Two qubits with YY coupling, and one mode with rotating-wave coupling

With Pauli matrices X, Y, Z and an untruncated oscillator a, in units of a's quantum,
H = 1.5(Z₁ + Z₂) − 0.25Y₁Y₂ + a†a + [(0.6(X₁ + X₂) − 0.6i(Y₁ + Y₂))a† + h.c.].
Bound the ground energy E from below, by sums of squares and by constraints on the ground state's moments.

Bounds are rounded outwards (lower ones down, upper ones up). Gaps and percentages come from the printed numbers, unless stated otherwise.

H is real and commutes with Z₁Z₂(−1)^(a†a) and the relabelling (2 → 1, 1 → 2). A Ritz state with up to 6 quanta gives E ≤ −3.04550571, which is S ≈ 0.0351 below the uncoupled level at −3.0104. Dropping the square A†A with A = 0.6(X₁ + X₂) − 0.6i(Y₁ + Y₂) + a leaves −1.44 + 0.78(Z₁ + Z₂) − 0.72X₁X₂ − 0.97Y₁Y₂, so E ≥ −3.1300, a gap of 2.4 S.

Any other squares A†A may be dropped too, if what remains acts on the qubits alone. Letting A combine a, a† and qubit operators of the same symmetry gives −3.0827, closing 56% of that gap. Further terms in A, the best pair first, with the runners-up in brackets:
Z₁Z₂a and Z₁Z₂a†: −3.04590, 99.5% closed (in their place, the pair with X₁X₂a would reach about −3.06958 and that with Y₁Y₂a −3.07210).

Allowing every A that is linear in the oscillator is the same as minimizing ⟨H⟩ over moments of degree 2 with all ⟨A†A⟩ ≥ 0, and gives −3.04590. An eigenstate also has ⟨[H, O]⟩ = 0, which that optimum violates. Of the most violated cases, these four gain most, with shares from unrounded bounds:
[H, iY₁a] = −0.6 − 0.6Z₁ − 0.6iY₁X₂ − 0.6Y₁Y₂ + 3X₁a − iY₁a − 1.2(Z₁a² + Z₁a†a) has the mean 0.0082. Imposed alone, it closes 4.0% of what is left.
[H, iY₁Z₂a] = −0.6Z₂ + 0.6iY₁X₂ + 0.6(Y₁Y₂ − Z₁Z₂) + 0.5X₂a + 3X₁Z₂a − iY₁Z₂a − 1.2i(Y₁X₂a² − Y₁X₂a†a) + 1.2(Y₁Y₂a² + Y₁Y₂a†a − Z₁Z₂a² − Z₁Z₂a†a) has the mean −0.0073. Imposed alone, it closes 2.4% of what is left.
[H, X₁a] = −0.6 − 0.6Z₁ − 0.6X₁X₂ + 0.6iX₁Y₂ − X₁a + 3iY₁a + 0.5iZ₁Y₂a + 1.2(Z₁a² − Z₁a†a) has the mean −0.0073. Imposed alone, it closes 2.3% of what is left.
[H, X₁Z₂a] = −0.6Z₂ + 0.6(X₁X₂ − Z₁Z₂) − 0.6iX₁Y₂ − X₁Z₂a + 3iY₁Z₂a − 1.2(X₁X₂a² − X₁X₂a†a − Z₁Z₂a² + Z₁Z₂a†a) − 1.2i(X₁Y₂a² + X₁Y₂a†a) has the mean 0.0082. Imposed alone, it closes 1.6% of what is left.
A ground state has ⟨O†[H, O]⟩ ≥ 0 as well, since O cannot lower its energy. One case limits the fourth moment:
O = a²: ⟨1.2(X₁a†²a + X₂a†²a) − 1.2i(Y₁a†²a + Y₂a†²a) + 2a†²a²⟩ ≤ 0.

In the table O runs over the products whose commutator fits the degree, and ⟨Oᵢ†[H, Oⱼ]⟩ is a positive matrix. A row keeps the bound from a subset of its constraints if that came out higher.
constraints | moments | lower bound | gap/S | time
degree 2: squares | 19 | −3.04590 | 0.011 | 10 ms
and [H, O] | 19 | −3.04586 | 0.010 | 10 ms
and O†[H, O] | 19 | −3.04586 | 0.010 | 30 ms
degree 4: squares alone | 44 | −3.04590 | 0.011 | 30 ms
and O†[H, O] for O = a² | 44 | −3.0455075 | 5.1e-5 | 30 ms
and [H, O] | 44 | −3.04550619 | 1.4e-5 | 40 ms
and O†[H, O] | 44 | −3.04550619* | 1.4e-5 | 80 ms
*Proved, but the solver was too inaccurate to tell whether these constraints give more.
Squares of degree 4 alone gain nothing, as their quartic terms cannot cancel. The solver's residuals are bounded with the ground state's ‖aᵏψ‖ ≤ 2.4ᵏ, which follows from taking those powers for O. Maximizing ⟨H⟩ under the last row's constraints gives E ≤ −3.0368 with no trial state.

With ⟨H⟩ held below the Ritz bound, the sixth row encloses these moments of the equal mixture of ground states:
moment | first row's optimum (uncertified) | proved
⟨Z₁⟩ | −0.720 | [−0.7241, −0.7240]
⟨Y₁Y₂⟩ | 0.365 | [0.3592, 0.3593]
⟨X₁a⟩ | −0.246 | [−0.2448, −0.2447]
⟨iY₁a⟩ | −0.402 | [−0.3924, −0.3922]
⟨a²⟩ | −0.188 | [−0.1771, −0.1770]
⟨a†a⟩ | 0.759 | [0.7453, 0.7455]